Freezing one spin at a time: a lower bound for a seven-site cluster with 10 bonds in the Hubbard model

The seven sites have one orbital each, and the 10 bonds are 1–2–3–4, 5–6–7, 1–3, 1–4, 2–4, 2–5 and 3–5. The Hamiltonian is H = −t Σ hᵢⱼ + U Σ nᵢ↑nᵢ↓, where hᵢⱼ = Σσ (c†ᵢσ cⱼσ + h.c.) hops along a bond. Here t = −1 and U = 6, so energies are in units of |t|.

We bound E₀, the lowest energy of this finite lattice model with four electrons, from below using only 7×7 matrices.

Bounds are rounded outwards (lower ones down, upper ones up), unless marked “about”. Gaps and percentages come from the printed numbers.

The one-electron levels are −1.950, −1 (three times), 0.223, 1.370 and 3.357, so four free electrons leave an open shell, with two in the three orbitals at −1. Minimizing the one-body part and the interaction separately gives about −5.900. From above, the best determinant found, with Sᶻ = 1, gives −4.956 and a Lanczos vector of spin 1 over 441 determinants gives E₀ ≤ −5.123, a correlation energy of 0.167.

Every multiplet has a state with two electrons of each spin. Write H = H↑ + H↓, where H↑ has the up spins' one-body terms and half of the interaction. The down electrons don't move in H↑ (a Falicov–Kimball model), so its minimum is found by freezing them on two sites, raising those by 3, and filling the lowest two levels. H↓ has the same minimum. There are 21 patterns, in 12 symmetry classes, and all were bounded in interval arithmetic in <0.01 s. These are the lowest eight and the highest two. A bond is cut if just one of its ends holds a frozen electron.

frozen on | equivalent patterns | bonds cut | moving electrons there | energy ≥
{1, 7} | 2 | 4 | 0.01 | −2.8320
{1, 2} | 4 | 5 | 0.01 | −2.7812
{1, 4} | 1 | 4 | 0.02 | −2.7795
{2, 7} | 2 | 5 | 0.02 | −2.7551
{6, 7} | 1 | 1 | not unique | −2.7550
{1, 6} | 2 | 5 | 0.03 | −2.6741
{2, 6} | 2 | 6 | 0.03 | −2.5980
{2, 3} | 1 | 6 | 0.04 | −2.5701
{2, 5} | 2 | 5 | not unique | −2.3037
{5, 6} | 1 | 3 | not unique | −2.2671

With {1, 7} frozen, the filled levels are −1.832 and −1, and the next is −0.707. Before rounding, the filled levels add up to the table's first energy, so E₀ ≥ 2×(−2.8320) = −5.6640. That closes 30% of the distance from −5.900 to the upper bound and leaves 324% of the correlation energy.

Nothing yet makes the frozen and the moving electrons share one density, as the two spins do at Sᶻ = 0 in any multiplet. Adding Σ wᵢ(nᵢ↑ − nᵢ↓) to H↑ and subtracting it from H↓ leaves H unchanged, and keeps the halves mirror images. A moving electron now pays wᵢ and a frozen one −wᵢ. The table gives mean densities per spin and site for the pattern above, each rounded on its own, and tuned values of w, with w₁ = 0.

equivalent sites | frozen | moving | trial state | w
1, 4 | 1/2 | 0.07 | 0.32 | 0
2, 3 | 0 | 0.65 | 0.36 | 0.01
5 | 0 | 0.40 | 0.23 | 0.37
6 | 0 | 0.15 | 0.26 | 0.04
7 | 1 | 0.01 | 0.16 | −0.02

lowest patterns now | bonds cut | filled levels' sum ≥ | Σw over the pattern | energy ≥
{1, 7} | 4 | −2.6778 | −0.02 | −2.6578
{1, 2} | 5 | −2.6434 | 0.01 | −2.6534
{6, 7} | 1 | −2.6333 | 0.02 | −2.6533
{1, 5} | 6 | −2.2802 | 0.37 | −2.6502
{5, 6} | 3 | −2.2393 | 0.41 | −2.6493
{2, 5} | 5 | −2.2684 | 0.38 | −2.6484

So E₀ ≥ 2×(−2.6578) = −5.3156, and the gap shrinks by 64%, to 115% of the correlation energy. For other U and electron numbers N the same steps give:

U | N | a lowest pattern at w = 0 | bonds cut | E₀ ≥ | with tuned w | E₀ ≤ (determinant)
−4 | 4 | {2, 3} | 6 | −11.707 | −11.330 | −10.729
0.5 | 4 | {1, 7} | 4 | −5.852 | −5.772 | −5.709
2 | 4 | {1, 7} | 4 | −5.760 | −5.523 | −5.274
4 | 4 | {1, 7} | 4 | −5.698 | −5.382 | −5.052
8 | 4 | {1, 7} | 4 | −5.643 | −5.275 | −4.950
16 | 4 | {1, 7} | 4 | −5.604 | −5.211 | −4.950
6 | 2 | {7} | 1 | −3.804 | −3.433 | −3.040
6 | 6 | {5, 6, 7} | 2 | −6.529 | −5.434 | −4.190
6 | 8 | {1, 5, 6, 7} | 5 | −0.186 | 0.409 | 1.864
6 | 10 | {1, 2, 3, 5, 6} | 4 | 9.995 | 10.320 | 11.515